Bounds on the charge gap of an acyclic C₁₄H₁₆ non-Kekulé diradical in the Hubbard model

The molecule is C₁₄H₁₆, with the SMILES [CH2]C(=C)C(C=C([CH2])C=C)=CC(=C)C=C. Its 14 carbons, numbered in that order, have one π orbital each, and the 13 bonds are 1–2–3, 4–5–6–7, 8–9, 10–11–12, 13–14, 2–4, 4–10, 6–8 and 11–13. The Hamiltonian is H = −t Σ hᵢⱼ + U Σ nᵢ↑nᵢ↓, where hᵢⱼ = Σσ (c†ᵢσ cⱼσ + h.c.) hops along a bond. Here t = 1 and U = 3, so energies are in units of t.

E(N) is the lowest energy of this finite lattice model with N π electrons and any spin. We bound Δ = E(15) + E(13) − 2E(14), the model's ionization energy less its electron affinity.

Bounds are rounded outwards (lower ones down, upper ones up). Differences and percentages come from the printed numbers.

The Hückel levels are ±2.2143, ±1.8478, ±1.6751, ±1, ±0.7654, ±0.5392 and 0 (twice), so 14 free electrons leave an open shell, with two in the two orbitals at 0. The graph is bipartite, so particle–hole symmetry gives E(15) = E(13) + 3.

energy | N = 13 | N = 14 | N = 15 | second difference
free electrons | −16.0836 | −16.0836 | −16.0836 | 0.0000
least interaction energy | 0 | 0 | 3 | 3
best determinant found (upper bounds) | −8.321 | −7.548 | −5.321 | 1.454
matrix-product state (upper bounds) | −9.767 | −8.799 | −6.767 | 1.064

To prove Δ > 0, lower bounds on E(13) and E(15) must add up to more than 2×(−8.799) = −17.598. For each N we minimize ⟨H⟩ over moments for which ⟨A†B⟩ is a positive semidefinite matrix and ⟨A†(Σnᵢ − N)⟩ = 0, averaging over the four permutations of the atoms that preserve H, and verify the dual solution in interval arithmetic. For N = 13 and 15 every multiplet has a member with total Sᶻ = ½, so that is fixed too. Rung 0 draws A and B from 1, cᵢσ, nᵢ, nᵢ↑nᵢ↓, cᵢ↑cᵢ↓ and the spins Sᵢ, and each later rung adds a family, all together with adjoints, spin-rotated images and i ↔ j.

rung | added | most moments | seconds | E(13) ≥ | E(14) ≥ | E(15) ≥ | Δ ≥ | Δ ≤
0 | – | 578 | 1.2 | −16.084 | −16.084 | −13.084 | −11.570 | 15.634
1 | nᵢ↓cᵢ↑ on the 14 atoms | 830 | 1.5 | −10.896 | −9.826 | −7.896 | −1.194 | 3.118
2 | Sᶻᵢcⱼ↑ + S⁻ᵢcⱼ↓ on the 13 bonds | 1667 | 7.1 | −10.306 | −9.225 | −7.306 | −0.014 | 1.916
3 | Sᶻᵢcₖ↑ + S⁻ᵢcₖ↓ on the 16 pairs i, k two bonds apart | 3383 | 48 | −10.081 | −8.989 | −7.081 | 0.436 | 1.444
4 | c†ᵢσ cⱼσ′ and cᵢσ cⱼσ′ on the 13 bonds | 4472 | 85 | −10.074 | −8.987 | −7.074 | 0.450 | 1.440

Rung 3 is the first to prove Δ > 0. By the last, 14 electrons are favoured over both 13 and 15 for every chemical potential between −8.799 + 10.074 = 1.275 and −7.074 + 8.799 = 1.725. Rung 3 shows that the determinants' 1.454 is too high. The last brackets on the three energies are 0.307, 0.188 and 0.307 wide, which makes that on Δ 0.990 wide, or 93% of the trial states' |Δ|.

Rung 2 gives these bounds when it is told less about the sector.

rung 2 with | E(13) ≥ | E(14) ≥ | E(15) ≥ | Δ ≥ | Δ ≤
no condition on Sᶻ | −10.346 | −9.225 | −7.346 | −0.094 | 1.916
only ⟨Σnᵢ⟩ = N | −10.346 | −9.225 | −7.346 | −0.094 | 1.916

These are some of the last rung's uncertified moments, with the symmetry-averaged trial states' in brackets.

moment | N = 13 | N = 14 | N = 15
⟨n₁⟩ | 0.938 (0.981) | 1.000 (1.000) | 1.062 (1.019)
⟨n₂⟩ | 0.935 (0.981) | 1.000 (1.000) | 1.065 (1.019)
⟨n₄⟩ | 0.900 (0.883) | 1.000 (1.000) | 1.100 (1.117)
⟨n₅⟩ | 0.884 (0.820) | 1.000 (1.000) | 1.116 (1.180)
⟨n₆⟩ | 0.915 (0.917) | 1.000 (1.000) | 1.085 (1.083)
⟨n₇⟩ | 0.916 (0.895) | 1.000 (1.000) | 1.084 (1.105)
⟨n₈⟩ | 0.969 (0.983) | 1.000 (1.000) | 1.031 (1.018)
Σ⟨nᵢ↑nᵢ↓⟩ | 1.262 (1.392) | 1.607 (1.641) | 2.262 (2.392)

For other values of U rung 2 gives:

U | E(13) | E(14) | E(15) | Δ ≥ | trial Δ | Δ ≤
1 | [−13.578, −13.443] | [−13.231, −13.080] | [−12.578, −12.443] | 0.004 | 0.274 | 0.576
2 | [−11.704, −11.366] | [−10.975, −10.676] | [−9.704, −9.366] | −0.056 | 0.620 | 1.218
4 | [−9.248, −8.549] | [−7.874, −7.361] | [−5.248, −4.549] | 0.226 | 1.624 | 2.650
8 | [−6.845, −5.882] | [−4.763, −4.232] | [1.155, 2.118] | 2.774 | 4.700 | 5.762
16 | [−5.118, −4.131] | [−2.548, −2.207] | [10.882, 11.869] | 10.178 | 12.152 | 12.834